Moment bounds for a ligand-centred triangle of ions of spin 1/2, 1 and 1

The cluster has seven orbitals and nine electrons, with model parameters in eV:
- ion A: orbital d₁ at ε = −2; U = 5
- ions B and C: orbitals d₁ and d₂ at ε = −5.4; U = 5, J = 0.8
- ligand L: orbitals x and y at ε = 0; no interaction
Each atom has Σ εᵢnᵢ + U Σ nᵢ↑nᵢ↓, plus Kanamori's (U − 5J/2)nᵢnⱼ − 2J Sᵢ·Sⱼ + J(c†ᵢ↑c†ᵢ↓cⱼ↓cⱼ↑ + h.c.) for each pair of its orbitals. The hopping −t Σσ (c†ᵢσ cⱼσ + h.c.) has t = 1 for A(d₁)–L(x); t = −0.5 for B(d₁)–L(x) and C(d₁)–L(x); t = 0.87 for B(d₁)–L(y); t = −0.87 for C(d₁)–L(y).

E(S) is this finite model's lowest energy with total spin S, measured from −18.4 eV, the rounded minimum without hopping. Do high-degree operators on single atoms or bilinears between atoms give the better lower bound?

Bounds are rounded outwards (lower ones down, upper ones up). Gaps and percentages come from the printed numbers, and those marked ≤ are rounded up.

Writing n(s) for n electrons with spin s, the interacting atoms have these lowest energies at and near their fillings:
- A: 0(0) at 0; 1(1/2) at −2; 2(0) at 1
- B and C: 1(1/2) at −5.4; 2(0) at −6.6; 2(1) at −8.2; 3(1/2) at −5.2

Without hopping, a lowest state has 1(1/2) on A, 2(1) on B, 2(1) on C and 4(0) on L, at −2 − 8.2 − 8.2. With it, numerical eigenvectors give E(1/2) ≤ −0.9418, E(3/2) ≤ −0.9324 and E(5/2) ≤ −0.8765. For certified lower bounds we minimize ⟨H⟩ over symmetric moments that make ⟨X†Y⟩ positive semidefinite for X and Y in one list for the whole cluster, in a state annihilated by Σnᵢ − 9, by the total Sᶻ − S and S⁺, and by operators that lead to an impossible sector. The list always has 1, c, c† and the bilinears within each atom.

One route adds the bilinears between atoms, which gives the D, Q and G conditions. The other makes each interacting atom's density matrix positive, and adds the spin-½ parts of its cubic operators c†cc and quintic ones c†c†ccc, with adjoints, in which just one orbital, a hopping one, appears an odd number of times. For example, with B's orbitals numbered in order, the commutator of c₁↑ with that atom's energy is −5.4c₁↑ + 5n₁↓c₁↑ + 2.6n₂↑c₁↑ + 3.4n₂↓c₁↑ − 0.8S⁻₂c₁↓ + 0.8c†₁↓c₂↓c₂↑. Spin dressing adds Sᶻc↑ + S⁻c↓, with an ion's spin and another atom's hopping electron.

constraints | moments for each S | seconds | E(1/2) ≥ | E(3/2) ≥ | E(5/2) ≥ | gap/|E(1/2)|
atomic density matrices | 221, 221, 221 | 0.6 | −1.507 | −1.278 | −0.8766 | 60%
those + cubic | 341, 341, 341 | 0.8 | −1.0284 | −1.0050 | −0.8766 | 9.2%
those + cubic + quintic | 517, 517, 517 | 1.2 | −1.0283 | −1.0030 | −0.8766 | 9.2%
DQG | 697, 697, 697 | 3.1 | −0.9509 | −0.9325 | −0.8766 | 0.97%
DQG + atomic density matrices | 707, 707, 707 | 4.6 | −0.9509 | −0.9325 | −0.8766 | 0.97%
both routes | 931, 931, 931 | 10 | −0.9488 | −0.9325 | −0.8766 | 0.74%
both + spin dressing | 1353, 1353, 1353 | 28 | −0.9456 | −0.9325 | −0.8766 | 0.40%

For the doublet, which hopping takes down to −0.942 eV, the atomic route leaves 9.5 times the gap that DQG does. The trial states put the quartet 9.4 meV above the doublet, and the table proves at least 9.3 meV. These are some uncertified optimal moments for S = 1/2, each rounded on its own, where a hop is Σσ (c†c + h.c.).

mean of | first row | with cubic | DQG | last row | trial state, symmetrized
electrons in A(d₁) | 1.000 | 1.107 | 1.092 | 1.091 | 1.089
electrons in B(d₁) | 1.000 | 1.113 | 1.093 | 1.092 | 1.091
electrons in B(d₂) | 1.251 | 1.000 | 1.001 | 1.000 | 1.000
electrons in C(d₁) | 1.000 | 1.113 | 1.093 | 1.092 | 1.091
electrons in C(d₂) | 1.251 | 1.000 | 1.001 | 1.000 | 1.000
electrons in L(x) | 1.752 | 1.829 | 1.855 | 1.861 | 1.864
electrons in L(y) | 1.745 | 1.837 | 1.865 | 1.864 | 1.864
spin squared on A | 0.750 | 0.666 | 0.677 | 0.679 | 0.680
spin squared on B | 1.686 | 1.850 | 1.877 | 1.880 | 1.882
spin squared on C | 1.686 | 1.850 | 1.877 | 1.880 | 1.882
hop A(d₁)–L(x) | 0.995 | 0.699 | 0.613 | 0.602 | 0.595
hop B(d₁)–L(x) | −0.491 | −0.354 | −0.319 | −0.305 | −0.297
hop B(d₁)–L(y) | 0.878 | 0.582 | 0.507 | 0.513 | 0.512
hop C(d₁)–L(x) | −0.491 | −0.354 | −0.319 | −0.305 | −0.297
spin product of A and B | −0.306 | −0.292 | −0.461 | −0.446 | −0.432

Scaling every hopping changes the comparison as follows, leaving out S = 5/2 (within 1 meV throughout).

S | factor | E(S) ≤ | with cubic | gap | DQG | gap
1/2 | 0.25 | −0.062475 | −0.06296 | 0.78% | −0.062517 | 0.067%
1/2 | 0.5 | −0.24644 | −0.2536 | 2.9% | −0.24710 | 0.27%
1/2 | 2 | −3.3233 | −3.980 | 20% | −3.446 | 3.7%
1/2 | 4 | −11.9991 | −12.465 | 3.9% | −12.0567 | 0.48%
3/2 | 0.25 | −0.062420 | −0.06284 | 0.67% | −0.062421 | ≤0.01%
3/2 | 0.5 | −0.24562 | −0.2518 | 2.5% | −0.24563 | ≤0.01%
3/2 | 2 | −3.29025 | −3.690 | 12% | −3.29073 | 0.015%
3/2 | 4 | −9.86056 | −10.473 | 6.2% | −9.86117 | ≤0.01%